The lowest [3,1]D level of four electrons on a many-valley donor of charge 9, from its neighbours in Z

In an isotropic effective-mass model, four electrons with spin and valley labels are bound to a fixed charge Z = 9. In the continuum and in effective hartree, H = Σᵢ(pᵢ²/2 − 9/rᵢ) + Σᵢ<ⱼ 1/rᵢⱼ. The sector [3,1]D has an orbital function of Young symmetry [3,1] (three electrons can share an orbital, but not four), L = 2 and even parity, with multiplets at E₁ ≤ E₂ ≤ …. Separate calculations give lower bounds on E₁ for two other values of the attracting charge Z, and for each a trial state with kinetic energy at most T, ⟨Σ1/rᵢ⟩ at least A and repulsion at most B:
Z | E₁ ≥ | T | A | B
6 | −44.0564 | 44.0522 | 16.4592 | 10.6516
10 | −134.7798 | 134.7777 | 28.9034 | 19.4798
What do these prove about E₁ at Z = 9, with no new integrals?

Bounds are rounded outwards (lower ones down, upper ones up), with square roots rounded up and E₁/Z² down. Gaps come from the printed bounds.

E₁ is a minimum over states, so each row gives an upper bound T − 9A + B. Shrinking all lengths by s makes that s²T − s(9A − B), whose least value is −(9A − B)²/(4T).
From Z = 6: 9A − B = 137.4812, so E₁ ≤ −93.4290 as it stands, and E₁ ≤ −107.2652 at s ≈ 1.5604.
From Z = 10: 9A − B = 240.6508, so E₁ ≤ −105.8731 as it stands, and E₁ ≤ −107.4228 at s ≈ 0.8928.

Without repulsion the sector begins with 1s³3d at −126, so E₁ ≥ −(14/9)Z² ≥ −126. Gaps below are measured from −107.4228, relative to the 18.5772 between these two.

1. In lengths 1/Z, H/Z² has a unit attracting charge and a positive repulsion of strength 1/Z. So E₁/Z² can only rise as Z falls, and E₁ ≥ (9/10)² × (−134.7798) ≥ −109.1717, a gap of 9.4%.
2. A minimum of linear functions of Z is concave, and lies above its chords. As 9 = (1/4)·6 + (3/4)·10, E₁ ≥ (1/4)(−44.0564) + (3/4)(−134.7798) ≥ −112.0990, a gap of 25%. Even −(14/9)Z² alone would lose (14/9) × 3 × 1 = 4.67 to this chord, against the 4.68 lost here.
3. Likewise E₁/Z² is concave in 1/Z. As 1/9 = (1/6)/6 + (5/6)/10, E₁ ≥ 81[(1/6)(−1.2237889) + (5/6)(−1.3477980)] ≥ −107.4976, a gap of 0.40%.
4. By the dilation above, √(−E₁) is a maximum of the linear functions (ZA − B)/(2√T), so it's convex in Z. Then √(−E₁) ≤ (1/4) × 6.637500 + (3/4) × 11.609471, and E₁ ≥ −107.4639, a gap of 0.22%.
5. Its slope never exceeds the limit √(14/9), so Z = 6 alone gives √(−E₁) ≤ 6.637500 + 3 × 1.247220, and E₁ ≥ −107.7270, a gap of 1.6%.

Thus −107.4639 ≤ E₁ ≤ −107.4228, by step 4. Uncertified, an interpolation of separate variational energies at Z = 4, 6, 10 and 18 gives E₁ ≈ −107.4296, and step 4 with those energies as inputs gives −107.4607. So of the gap of 0.0411, about 0.0068 is in the borrowed trial state, 0.0311 in the chord and 0.0032 in the given lower bounds.